Rydberg blockade on a trivalent cage of 2 triangles, 3 quadrilaterals and 6 hexagons, at detuning Δ = 1.5

Among 18 atoms, the blockaded pairs are the path 1–2–…–18, 1–3, 1–9, 2–17, 4–7, 5–16, 6–13, 8–11, 10–18, 12–14, 15–18. No such pair may be doubly excited. In units of half the Rabi frequency, H = −Σ σˣᵢ − Δk on the allowed configurations, where k counts excited atoms and Δ = 1.5. Bound the lowest energy E₀.

Bounds, including those on Hψ/ψ, ⟨k⟩ and the cliques' levels, are rounded outwards (lower ones down, upper ones up). Widths come from the printed bounds.

Keeping the blockade only inside the cliques {1,2,3}, {4,5}, {6,7}, {8,9}, {10,11}, {12,13,14}, {15,16}, {17,18} enlarges the space, which can only lower the energy. Each clique is then a superatom whose drive grows as √size, with lowest level −(1.5 + √(2.25 + 4×3))/2 > −2.638 and −(1.5 + √(2.25 + 4×2))/2 > −2.351, so E₀ ≥ −2×2.638 − 6×2.351 = −19.382.

Off-diagonal elements are ≤ 0, so E₀ ≥ min Hψ/ψ for any ψ > 0 (Barta). The N(k) configurations with k excitations leave at most F(k) atoms free to be excited. Take ψ = 1.08ᵏ. Then Hψ/ψ (last column) is lowest for an excited set that leaves the most free:
k | N | such a set | its free atoms | F | −k/1.08 − 1.5k − 1.08F ≥
0 | 1 | {} | {1…18} | 18 | −19.44
1 | 18 | {1} | {4…8,10…18} | 14 | −17.55
2 | 126 | {4,6} | {1,2,8…12,14…18} | 12 | −17.82
3 | 436 | {1,4,6} | {8,10,11,12,14…18} | 9 | −17
4 | 786 | {1,4,6,8} | {10,12,14…18} | 7 | −17.27
5 | 720 | {1,4,6,8,10} | {12,14,15,16,17} | 5 | −17.53
6 | 313 | {1,4,6,8,10,12} | {15,16,17} | 3 | −17.8
7 | 60 | {1,4,6,8,10,12,15} | {17} | 1 | −18.07
8 | 3 | {1,4,6,8,10,12,15,17} | {} | 0 | −19.41
So this ψ gives E₀ ≥ −19.44. From above, ψ = 1.4ᵏ weights the rows by N×1.96ᵏ ≈ 1, 35.3, 484, 3283, 11,600, 20,826, 17,745, 6667, 653. The unrounded weights give ⟨k⟩ ≥ 5.216, so E₀ ≤ −(1.5 + 2/1.4)⟨k⟩ ≤ −15.27.

Now let ψ be any function of k. Barta gives E₀ ≥ −17.69 if every ratio r(k) = ψ(k+1)/ψ(k) has F(k)r(k) ≤ 17.69 − 1.5k − k/r(k−1). Rounding each down:
  r(0) = 17.69/18 → 0.9827
  r(1) = (17.69 − 1.5 − 1/0.9827)/14 → 1.0837
  r(2) = (17.69 − 3 − 2/1.0837)/12 → 1.0703
  r(3) = (17.69 − 4.5 − 3/1.0703)/9 → 1.1541
  r(4) = (17.69 − 6 − 4/1.1541)/7 → 1.1748
  r(5) = (17.69 − 7.5 − 5/1.1748)/5 → 1.1867
  r(6) = (17.69 − 9 − 6/1.1867)/3 → 1.2113
  r(7) = (17.69 − 10.5 − 7/1.2113)/1 → 1.411
and finally 17.69 − 12 − 8/1.411 ≈ 0.020 ≥ 0. This is a tridiagonal eigenproblem with squared off-diagonals (k+1)F(k) = 18, 28, 36, 36, 35, 30, 21, 8. Rayleigh's upper bound replaces F(k) by its mean (k+1)N(k+1)/N(k), giving 18, 2²×126/18 ≈ 28.0, 3²×436/126 ≈ 31.1, 4²×786/436 ≈ 28.8, 5²×720/786 ≈ 22.9, 6²×313/720 ≈ 15.7, 7²×60/313 ≈ 9.39, 8²×3/60 ≈ 3.20.

Or each excited atom brings its own factor:
atoms | neighbours | factor | true occupation ≈
1, 2, 3, 12, 13, 14 | 1: {2,3,9} | 0.94 | 0.25
4, 6, 9, 11, 15, 17 | 4: {3,5,7} | 1.33 | 0.48
5, 7, 8, 10, 16, 18 | 5: {4,6,16} | 0.94 | 0.27
Of the 2463 configurations, none is worse than the first of these three:
  {1,4,6,8,10,12,15,17} excited, none free: −12 − 4/0.94 − 4/1.33 ≥ −19.263
  none excited, all free: −12×0.94 − 6×1.33 ≥ −19.260
  {1,4,6,8,10,12} excited, {15,16,17} free: −9 − 4/0.94 − 2/1.33 − 2×1.33 − 0.94 ≥ −18.360
So E₀ ≥ −19.263, against −19.44 with one factor.

Barta's and Rayleigh's bounds, each optimized separately, with parameters counted after symmetry and widths relative to the 4.1781 that driving provably gains below −12:
  ψ(k), from the two tridiagonal eigenvalues (8 parameters): [−17.6888, −15.3965], 55%
  a factor per excited atom (3 parameters): [−19.2621, −15.3957], 93%
  × a function of k (10 parameters): [−17.6888, −15.5026], 52%
  × a factor per free atom (13 parameters): [−16.7455, −15.9915], 18%
  × second-neighbour pair factors (17 parameters): [−16.5812, −16.0333], 13%
  eigenvector (all 2463 configurations): [−16.1782, −16.1781]

Eigenvectors also give E₀ ≥ −14.7411 at Δ = 1.25 and −17.7354 at 1.75. By concavity in Δ, the ground state's ⟨k⟩ lies between 4(16.1781 − 14.7411) = 5.748 and 4(17.7354 − 16.1781) = 6.2292.